H₄³⁺ as an irregular planar cluster, lowest π state: a lower bound from the local energy of a combination of Slater functions

An electron moves around these fixed nuclei, with positions (x, y, z) in bohr:
  1: charge 1 at (−0.7, −0.2, 0)
  2: charge 1 at (2.2, −1.9, 0)
  3: charge 1 at (−4.2, 0.2, 0)
  4: charge 1 at (2.7, 1.9, 0)
E is the lowest level that is odd in z. In atomic units, without the constant repulsion between the nuclei, H = −∇²/2 + V, where V is the sum over the nuclei of −(charge)/(distance from the nucleus). The lowest such state is χ = z times a positive function, as it has no nodes beyond those that its symmetry forces. Since ∇²χ = 0, ∇²(χf) = χΔf, where Δf = ∇²f + 2∇χ·∇f/χ.
A variational calculation with many Gaussians gives E ≈ −0.8106 (computed). The task is to prove a lower bound without a basis set.

Terms that are alike share a coefficient, and are written as sums:
  Σ is over all the nuclei
  Σ_A is over nucleus 1
  Σ_B is over nucleus 2
  Σ_C is over nucleus 3
  Σ_K is over the pair (1, 2), 3.4 apart
  Σ_L is over the pair (1, 3), 3.5 apart
  Σ_M is over the pair (2, 4), 3.8 apart
  Σ_N is over the pair (1, 4), 4.0 apart
  Σ_T is over the triple (1, 2, 4)
Inside a sum, a, b and d are the electron's distances from the first, second and third nucleus. So |∇a| = 1 and Δa = 4/a, and c = ∇a·∇b is the cosine of the angle between the directions to the two nuclei. Also r² = x² + y² + z².

For a positive function P, which may have cusps but no kink across a surface, the local energy of φ = χP is
  W = Hφ/φ = V − ΔP/(2P).
For any state ψ of this symmetry, integration by parts gives ⟨ψ|H − W|ψ⟩ = ∫|∇ψ − ψ∇φ/φ|²/2 ≥ 0, so E ≥ inf W (Barta's inequality). If P is a linear combination of fixed functions, W ≥ a given bound is one linear constraint on the coefficients for each point, so the best bound comes from linear programs, and needs no integrals. Only a few constraints are active. Adding a multiple of f to P changes W at the rate ((V − W)f − Δf/2)/P. The sum of these rates, weighted by the active constraints' Lagrange multipliers, is the rate at which the best bound starts to change, so it gives the coefficient's sign. The exception is an f that outgrows P far away, as a negative coefficient would then make P negative. Limits are for ε → 0⁺. Where W diverges, the constraint is that its leading coefficient is not negative, and the rates are those of that coefficient. The rates use the printed coefficients. Multipliers and optimized values are only computed. The multipliers add up to 1, apart from those where W diverges, and negligible ones are left out. “Proved” means that P > 0 and W ≥ the bound were verified for all configurations by interval arithmetic on boxes, with 1/r as a coordinate far away, and with each pole bounded through its coefficient. Proved bounds are rounded down, and the gaps and their percentages come from the bounds and E as printed.

Far away, W tends to −k²/2 if P falls off as exp(−kr), so the bound can only approach E if k ≤ √(−2E) ≈ 1.27. Start with equal orbitals on all the nuclei, P = Σ(exp(−1.1a)). At a nucleus, W has a pole with coefficient 2.2/P minus the charge. For one nucleus of each kind:
  nucleus 1: P ≈ 1.058, coefficient 1.079
  nucleus 2: P ≈ 1.040, coefficient 1.115
  nucleus 3: P ≈ 1.022, coefficient 1.153
  nucleus 4: P ≈ 1.027, coefficient 1.142
No pole is negative, and E ≥ −1.16 is proved, which leaves a gap of 0.35 to the computed E. W is lowest at (1.4, 0.1, 0), 2.1 from nucleus 1, which is constraint (1).

Each new term comes from a scan of simple ones, with exponents and constants sized from the variational calculation. Every candidate in turn is added, with all the coefficients roughly optimized, and is set aside if that fails or makes them very large. One of the rest is picked by how close its bound comes to the computed E, with a penalty for a long formula. The other candidates shown are sampled afterwards, favouring those that gain, but leaving out any that beat it or nearly tie. Pairs of the candidates shown are tried too, though some may be skipped. A pair is kept only if it looks clearly better than those tried that include the term picked and have no tiny coefficient. The search also tries dropping a term that it added earlier. These tries are reported only when they are adopted.

Round 1. About 150 candidates are tried for a term βf, including these:
  f = Σ_M(ab exp(−a − b)), Δf = Σ_M((4a/b + 4b/a − 6a − 6b + 2c + 2ab − 2ac − 2bc + 2abc) exp(−a − b)).
  f = Σ_N((a − b) exp(−1.1a)), Δf = Σ_N((4/a − 4.4(a − b)/a − 4/b + 2.2(c − 1) + 1.21(a − b)) exp(−1.1a)).
  f = Σ_M(exp(−0.22a − 0.88b)), Δf = Σ_M((−0.88/a − 3.52/b + 0.0484(17 + 8c)) exp(−0.22a − 0.88b)).
  f = Σ_N((a² − b²) exp(−2a)), Δf = Σ_N((−16a + 8b²/a + 4a² − 4b² + 8bc) exp(−2a)).
  f = Σ_T(exp(−0.37a − 0.37b − 0.37d)).
With all the coefficients optimized again:
  f | rate at (1) | best β | bound
  Σ_M(ab exp(−a − b)) | 0.14 | 2.7 | −1.01
  Σ_N((a − b) exp(−1.1a)) | 0.63 | 0.14 | −1.08
  Σ_M(exp(−0.22a − 0.88b)) | 0.089 | 1.7 | −1.11
  Σ_N((a² − b²) exp(−2a)) | 0.76 | 0.024 | −1.14
  Σ_T(exp(−0.37a − 0.37b − 0.37d)) | 0.20 | 1.8 | −0.96
Keep Σ_T(exp(−0.37a − 0.37b − 0.37d)), so that P = Σ(exp(−1.1a)) + β Σ_T(exp(−0.37a − 0.37b − 0.37d)).
With β = 2, E ≥ −0.958 is proved, which leaves a gap of 0.15.
At the optimum, the active constraint is:
  (1) (−1.4, 2.6, 0), 2.9 from nucleus 1: multiplier 1

Round 2. About 150 candidates are tried for a term γf, including these:
  f = Σ_L(exp(−1.1a)/(10 + b)), Δf = Σ_L((−4.4/(a(10 + b)) + 1.21/(10 + b) − 4/(b(10 + b)²) + 2.2c/(10 + b)² + 2/(10 + b)³) exp(−1.1a)).
  f = Σ_A(exp(−1.1a)/(10 + a)), Δf = Σ_A((−4.4/(a(10 + a)) + 1.21/(10 + a) − 4/(a(10 + a)²) + 2.2/(10 + a)² + 2/(10 + a)³) exp(−1.1a)).
  f = Σ_M(exp(−0.55a − 0.55b)), Δf = Σ_M((−2.2/a − 2.2/b + 0.605(1 + c)) exp(−0.55a − 0.55b)).
  f = Σ_C(a exp(−2a)), Δf = Σ_C((4/a − 12 + 4a) exp(−2a)).
  f = Σ_N(exp(−0.88a − 0.22b)), Δf = Σ_N((−3.52/a − 0.88/b + 0.0484(17 + 8c)) exp(−0.88a − 0.22b)).
  f = Σ_L(exp(−0.88a − 0.22b)), Δf = Σ_L((−3.52/a − 0.88/b + 0.0484(17 + 8c)) exp(−0.88a − 0.22b)).
With all the coefficients optimized again:
  f | rate at (1) | best γ | bound
  Σ_L(exp(−1.1a)/(10 + b)) | 0.0028 | 40 | −0.928
  Σ_A(exp(−1.1a)/(10 + a)) | 0.0017 | 19 | −0.945
  Σ_M(exp(−0.55a − 0.55b)) | −0.0071 | −0.62 | −0.953
  Σ_C(a exp(−2a)) | −0.015 | −0.62 | −0.949
  Σ_N(exp(−0.88a − 0.22b)) | 0.054 | 0.81 | −0.935
  Σ_L(exp(−0.88a − 0.22b)) | 0.062 | 9.8 | −0.904
Keep Σ_L(exp(−0.88a − 0.22b)), so that P = Σ(exp(−1.1a)) + β Σ_T(exp(−0.37a − 0.37b − 0.37d)) + γ Σ_L(exp(−0.88a − 0.22b)).
With γ = 10 and β = 50, E ≥ −0.905 is proved, which leaves a gap of 0.094.

Round 3. So far k = 1.1. Try other values in P = Σ(exp(−ka)) + β Σ_T(exp(−ka/3 − kb/3 − kd/3)) + γ Σ_L(exp(−0.8ka − 0.2kb)), with k/3 rounded up to two digits, optimizing the coefficients for each:
  k = 0.91: −0.920
  k = 1: −0.893
  k = 1.1: −0.904
  k = 1.2: set aside (meaning that the optimization failed, or made a coefficient far larger)
Keep k = 1, so that P = Σ(exp(−a)) + β Σ_T(exp(−0.34a − 0.34b − 0.34d)) + γ Σ_L(exp(−0.8a − 0.2b)).
With γ = 5 and β = 28, E ≥ −0.896 is proved, which leaves a gap of 0.085.
At the optimum, the active constraints are:
  (1) (0, −2.4, 0), 2.3 from nuclei 1 and 2: multiplier 0.86
  (2) (−2.8, 0.9, 0), 1.6 from nucleus 3: multiplier 0.14

Round 4. About 150 candidates are tried for a term δf, including these:
  f = Σ_K(ab exp(−a − b)), Δf = Σ_K((4a/b + 4b/a − 6a − 6b + 2c + 2ab − 2ac − 2bc + 2abc) exp(−a − b)).
  f = y² exp(−√(5 + r²))/(5 + r²), Δf = (2/(5 + r²) − 9y²/((5 + r²)√(5 + r²)) − 18y²/(5 + r²)² + r²y²/(5 + r²)² + 5r²y²/((5 + r²)²√(5 + r²)) + 8r²y²/(5 + r²)³) exp(−√(5 + r²)).
  f = Σ_N(a exp(−b)), Δf = Σ_N((4/a − 4a/b + a − 2c) exp(−b)). It outgrows P far away, so δ ≥ 0.
  f = Σ_B(exp(−a)), Δf = Σ_B((1 − 4/a) exp(−a)).
With all the coefficients optimized again:
  f | rates at (1), (2) | weighted sum | best δ | bound
  Σ_K(ab exp(−a − b)) | 0.017, −0.0023 | 0.014 | 1.0 | −0.877
  y² exp(−√(5 + r²))/(5 + r²) | 0.010, −0.0011 | 0.0084 | 3.0 | −0.867
  Σ_N(a exp(−b)) | −0.0054, −0.0054 | −0.0054 | no gain (meaning under about 1% of what is left to gain)
  Σ_B(exp(−a)) | 0.00023, −0.0019 | −0.000068 | no gain
Keep y² exp(−√(5 + r²))/(5 + r²), so that P = Σ(exp(−a)) + β Σ_T(exp(−0.34a − 0.34b − 0.34d)) + γ Σ_L(exp(−0.8a − 0.2b)) + δy² exp(−√(5 + r²))/(5 + r²).
With δ = 3, γ = 3.8 and β = 16, E ≥ −0.868 is proved, which leaves a gap of 0.057.
At the optimum, the active constraints are:
  (1) (−0.2, −0.1, 2.1), 2.2 from nucleus 1: multiplier 0.54
  (2) (0.7, −2.2, 0), 1.5 from nucleus 2: multiplier 0.35
  (3) (−2.7, 1.2, 0), 1.8 from nucleus 3: multiplier 0.11

Round 5. About 150 candidates are tried for a term ηf, including these:
  f = Σ_K(ab exp(−a − b)).
  f = Σ_C(exp(−2a)), Δf = Σ_C((4 − 8/a) exp(−2a)).
  f = Σ_K(exp(−0.5a − 0.5b)), Δf = Σ_K((−2/a − 2/b + 0.5 + 0.5c) exp(−0.5a − 0.5b)).
  f = Σ_M((a + b)² exp(−0.5a − 0.5b)), Δf = Σ_M((8(a + b)/a − 2(a + b)²/a + 8(a + b)/b − 2(a + b)²/b + 4(1 + c) − 4(1 + c)(a + b) + 0.5(1 + c)(a + b)²) exp(−0.5a − 0.5b)). It outgrows P far away, so η ≥ 0.
With all the coefficients optimized again:
  f | rates at (1), (2), (3) | weighted sum | best η | bound
  Σ_K(ab exp(−a − b)) | 0.0031, 0.024, −0.0028 | 0.0098 | 1.2 | −0.857
  Σ_C(exp(−2a)) | −0.00017, −0.000024, −0.0081 | −0.00099 | no gain
  Σ_K(exp(−0.5a − 0.5b)) | 0.0025, 0.030, −0.0076 | 0.011 | 1.6 | −0.856
  Σ_M((a + b)² exp(−0.5a − 0.5b)) | −0.15, −0.32, −0.22 | −0.22 | no gain
Keep Σ_K(exp(−0.5a − 0.5b)), so that P = Σ(exp(−a)) + β Σ_T(exp(−0.34a − 0.34b − 0.34d)) + γ Σ_L(exp(−0.8a − 0.2b)) + δy² exp(−√(5 + r²))/(5 + r²) + η Σ_K(exp(−0.5a − 0.5b)).
With η = 1.6, δ = 2, γ = 6 and β = 17, E ≥ −0.857 is proved, which leaves a gap of 0.046.
At the optimum, the active constraints are:
  (1) (0.1, 0.4, 2), 2.2 from nucleus 1: multiplier 0.57
  (2) (−2.9, 1.2, 0), 1.6 from nucleus 3: multiplier 0.21
  (3) (0.8, 2.3, 0), 1.9 from nucleus 4: multiplier 0.13
  (4) (0.6, −2.4, 0), 1.7 from nucleus 2: multiplier 0.09

Round 6. About 150 candidates are tried for a term ζf, including these:
  f = Σ_N((a − b) exp(−a)), Δf = Σ_N((4/a − 4/b − 6 + 4b/a + a − b + 2c) exp(−a)).
  f = Σ_N(exp(−0.5a − 0.5b)), Δf = Σ_N((−2/a − 2/b + 0.5 + 0.5c) exp(−0.5a − 0.5b)).
  f = Σ_A(exp(−3a)), Δf = Σ_A((9 − 12/a) exp(−3a)).
  f = Σ_A(exp(−2a)), Δf = Σ_A((4 − 8/a) exp(−2a)).
  f = Σ_L(ab exp(−0.5a − 0.5b)), Δf = Σ_L((4a/b + 4b/a − 3a − 3b + 2c + 0.5ab − ac − bc + 0.5abc) exp(−0.5a − 0.5b)). It outgrows P far away, so ζ ≥ 0.
With all the coefficients optimized again:
  f | rates at (1), (2), (3), (4) | weighted sum | best ζ | bound
  Σ_N((a − b) exp(−a)) | 0.039, 0.036, 0.065, 0.031 | 0.041 | 0.41 | −0.847
  Σ_N(exp(−0.5a − 0.5b)) | 0.0039, −0.0061, 0.020, −0.0051 | 0.0031 | 2.3 | −0.851
  Σ_A(exp(−3a)) | −0.0020, −0.0011, −0.00037, −0.00080 | −0.0015 | −0.45 | −0.855
  Σ_A(exp(−2a)) | −0.0049, −0.0053, −0.0025, −0.0037 | −0.0046 | −0.73 | −0.852
  Σ_L(ab exp(−0.5a − 0.5b)) | −0.028, −0.15, −0.043, −0.051 | −0.058 | no gain
Keep Σ_N((a − b) exp(−a)), so that P = Σ(exp(−a)) + β Σ_T(exp(−0.34a − 0.34b − 0.34d)) + γ Σ_L(exp(−0.8a − 0.2b)) + δy² exp(−√(5 + r²))/(5 + r²) + η Σ_K(exp(−0.5a − 0.5b)) + ζ Σ_N((a − b) exp(−a)).
With ζ = 0.4, η = 2.5, δ = 2, γ = 6 and β = 11, E ≥ −0.849 is proved, which leaves a gap of 0.038.

In all, P = Σ(exp(−a)) + 11 Σ_T(exp(−0.34a − 0.34b − 0.34d)) + 6 Σ_L(exp(−0.8a − 0.2b)) + 2y² exp(−√(5 + r²))/(5 + r²) + 2.5 Σ_K(exp(−0.5a − 0.5b)) + 0.4 Σ_N((a − b) exp(−a))
gives E ≥ −0.849. The gap is 4.7% of the binding energy, −E.